Free energy of the Ising model with couplings of both signs on the square lattice with two types of bond

The infinite square lattice has sites A, B, C and D in each cell (x,y). With a bare letter meaning cell 0, the bonds of type 1 are the translates of A–B, A–C, B–D and C–D; those of type 2 are the translates of A–B(−1,0), A–C(0,−1), B–D(0,−1) and C–D(−1,0). Each site has a spin + or −, and δᵢⱼ is 1 for equal spins and 0 otherwise. The Boltzmann weight has a factor (1/2)^δᵢⱼ for each bond of type 1 and (3/2)^δᵢⱼ for each bond of type 2. Up to a shift of the energy's zero, that is H = −ΣJσᵢσⱼ with βJ₁ = −0.347 and βJ₂ = 0.203. Z sums these weights on a box of N sites with free boundaries. Bound p = lim (ln Z)/N, which is −βf per site.

Bounds are rounded outwards (lower ones down, upper ones up). Gaps and percentages come from the printed numbers.

Label sublattices by x + y mod 2, and give the states +, − independent probabilities (3/4, 1/4) on A₀, B₁, C₁ and D₀; (1/4, 3/4) on A₁, B₀, C₀ and D₁. By Gibbs–Bogoliubov, p is at least any state's entropy plus its mean log weight, here 0.56234 + (3/8) ln(1/2) + (5/8) ln(3/2), so p ≥ 0.5558.

Order the sites by y, then x, then letter, and write the weight as a product of one factor W per site, which depends on that site and on a few earlier ones, its shield. Summing over the last site turns its W into a number R(shield), and so on backwards, so each site multiplies Z by between min R and max R. Moving a positive factor from some sites in one W to their translates in another leaves p unchanged, and can make R more even. Each site is numbered 0, and its shield 1, 2, … is the first k of its list.
A: B(−1,0), C(0,−1), D(−1,0), D(0,−1), C(1,−1), D(1,−1), C(2,−1), C(−1,0), D(2,−1), D(−2,0)
B: A, D(0,−1), C(1,−1), D(−1,0), D(1,−1), C(2,−1), D(2,−1), C(−1,0), C(3,−1), D(−2,0)
C: A, D(−1,0), B, C(1,−1), C(−1,0), D(1,−1), D(−2,0), C(2,−1), D(2,−1), C(−2,0)
D: C, B, C(1,−1), D(1,−1), D(−1,0), C(2,−1), C(−1,0), D(2,−1), D(−2,0), C(3,−1)
Shield states are listed up to reversing all spins.

With nothing moved, only the sites that interact with site 0 matter.
A: W = (3/2)^(δ₀₁ + δ₀₂), so R(++) = 9/4 + 1 = 13/4, R(+−) = 2×3/2 = 3.
B: W = (1/2)^δ₀₁ · (3/2)^δ₀₂, so R(++) = 3/4 + 1 = 7/4, R(+−) = 1/2 + 3/2 = 2.
C: W = (1/2)^δ₀₁ · (3/2)^δ₀₂, so R(++) = 3/4 + 1 = 7/4, R(+−) = 1/2 + 3/2 = 2.
D: W = (1/2)^(δ₀₁ + δ₀₂), so R(++) = 1/4 + 1 = 5/4, R(+−) = 2×1/2 = 1.
Hence 3 × 7/4 × 7/4 × 1 ≤ e^(4p) ≤ 13/4 × 2 × 2 × 5/4, and 0.554 ≤ p ≤ 0.698.

At k = 3, move factors from 1,2 of A to 0,3 of B; 1,3 of A to 2,0 of D; 1,2 of C to 0,3 of A; 1,3 of C to 1,0 of B and 1,2 of D to 0,3 of C.
A: W = (3/2)^(δ₀₁ + δ₀₂) · (12/13)^δ₁₂ · (36/35)^δ₁₃ · (7/8)^δ₀₃, so R(+++) = 243/130 + 432/455 = 513/182, R(++−) = 27/13 + 21/26 = 75/26, R(+−+) = 27/20 + 54/35 = 81/28, R(+−−) = 3/2 + 21/16 = 45/16.
B: W = (1/2)^δ₀₁ · (3/2)^δ₀₂ · (13/12)^δ₀₃ · (13/14)^δ₀₁, so R(+++) = 169/224 + 1 = 393/224, R(++−) = 39/56 + 13/12 = 299/168, R(+−+) = 169/336 + 3/2 = 673/336, R(+−−) = 13/28 + 13/8 = 117/56.
C: W = (1/2)^δ₀₁ · (3/2)^δ₀₂ · (8/7)^δ₁₂ · (14/13)^δ₁₃ · (5/4)^δ₀₃, so R(+++) = 15/13 + 16/13 = 31/13, R(++−) = 6/7 + 10/7 = 16/7, R(+−+) = 35/52 + 21/13 = 119/52, R(+−−) = 1/2 + 15/8 = 19/8.
D: W = (1/2)^(δ₀₁ + δ₀₂) · (35/36)^δ₀₂ · (4/5)^δ₁₂, so R(+++) = R(++−) = 7/36 + 4/5 = 179/180, R(+−+) = R(+−−) = 1/2 + 35/72 = 71/72.
Hence 45/16 × 393/224 × 16/7 × 71/72 ≤ e^(4p) ≤ 81/28 × 117/56 × 31/13 × 179/180, and 0.602 ≤ p ≤ 0.666.

At k = 4, move factors from 1,2 of A to 0,3 of B; 2,4 of A to 1,0 of D; 1,2 of B to 0,4 of A; 2,3 of B to 2,0 of C; 1,2 of C to 0,3 of A; 1,3 of C to 1,0 of B; 2,3 of C to 4,0 of B and 1,2 of D to 0,3 of C.
A: W = (3/2)^(δ₀₁ + δ₀₂) · (12/13)^δ₁₂ · (22/21)^δ₂₄ · (19/22)^δ₀₄ · (20/23)^δ₀₃, so R(++++) = 2.601, R(+++−) = 2.603, R(++−+) = 2.720, R(++−−) = 2.077 + 0.693 = 2.770, R(+−++) = 2.626, R(+−+−) = 2.724, R(+−−+) = 1.2955 + 1.3043 ≈ 2.600, R(+−−−) = 2.752.
B: W = (1/2)^δ₀₁ · (3/2)^δ₀₂ · (13/12)^δ₀₃ · (22/19)^δ₁₂ · (44/45)^δ₂₃ · (13/14)^δ₀₁ · (23/22)^δ₀₄, so R(++++) = 0.893 + 1.132 = 2.025, R(+++−) = 2.038, R(++−+) = 2.097, R(++−−) = 0.8064 + 1.3114 ≈ 2.118, R(+−++) = 2.026, R(+−+−) = 2.071, R(+−−+) = 2.063, R(+−−−) = 2.115.
C: W = (1/2)^δ₀₁ · (3/2)^δ₀₂ · (45/44)^δ₀₂ · (23/20)^δ₁₂ · (14/13)^δ₁₃ · (22/23)^δ₂₃ · (19/15)^δ₀₃, so R(++++) = R(+++−) = 1.151 + 1.185 = 2.336, R(++−+) = R(++−−) = 0.882 + 1.457 = 2.339, R(+−++) = R(+−+−) = 0.682 + 1.652 = 2.334, R(+−−+) = R(+−−−) = 0.478 + 1.859 = 2.337.
D: W = (1/2)^(δ₀₁ + δ₀₂) · (21/22)^δ₀₁ · (15/19)^δ₁₂, so R(+−++) = R(+−+−) = R(+−−+) = R(+−−−) = 0.4773 + 0.5000 = 0.9773, and otherwise R = 0.9779.
Hence, rounding outwards, 2.599 × 2.025 × 2.334 × 0.9772 ≤ e^(4p) ≤ 2.771 × 2.118 × 2.339 × 0.9779, and 0.621 ≤ p ≤ 0.650.

Next, arbitrary moved factors are optimized for each side separately, the lower one by a local search. The upper bound is then the Markov entropy decomposition, which replaces the entropy per site by that of a site given its shield. Gaps are relative to Δ = p − 0.5493, the gain over uniformly random states, which is 0.0858 at the midpoint of the best bounds.
k | shield states | p ≥ | p ≤ | gap/Δ | time
2 | 8 | 0.554 | 0.698 | 168% | 0.07 s
3 | 16 | 0.608 | 0.657 | 57% | 0.09 s
4 | 32 | 0.627 | 0.644 | 20% | 0.1 s
5 | 64 | 0.6318 | 0.6382 | 7.5% | 0.1 s
6 | 128 | 0.6338 | 0.6364 | 3.0% | 0.2 s
7 | 256 | 0.6341 | 0.6360 | 2.2% | 0.2 s
8 | 512 | 0.63460 | 0.63553 | 1.1% | 0.4 s
9 | 1,024 | 0.63481 | 0.63533 | 0.61% | 1 s
10 | 2,048 | 0.63490 | 0.63523 | 0.38% | 8 s

The table's lower bounds first beat the product state's at k = 3. The Bethe approximation, 0.6286, lies 7.3% of Δ below the best lower bound. At k = 8, the upper bound is 0.698 with nothing moved, no better with one-site factors, 0.63565 with pairs, no better with triples and 0.63553 with four-site factors, as with all factors.

The local distribution that attains the k = 10 upper bound has, uncertified, ⟨δᵢⱼ⟩ = 0.307 on type 1 and ⟨δᵢⱼ⟩ = 0.621 on type 2, against 0.375 and 0.625 in the product state. With the weight (3/2)^(δᵢⱼ) changed to w^(δᵢⱼ), w = 10/7 gives p ≤ 0.60530 and w = 63/40 gives p ≤ 0.66594. As p is convex in ln w, with slope ⟨δᵢⱼ⟩ on type 2, chords to p ≥ 0.63490 prove 0.606 ≤ ⟨δᵢⱼ⟩ ≤ 0.637, averaged over bonds of type 2.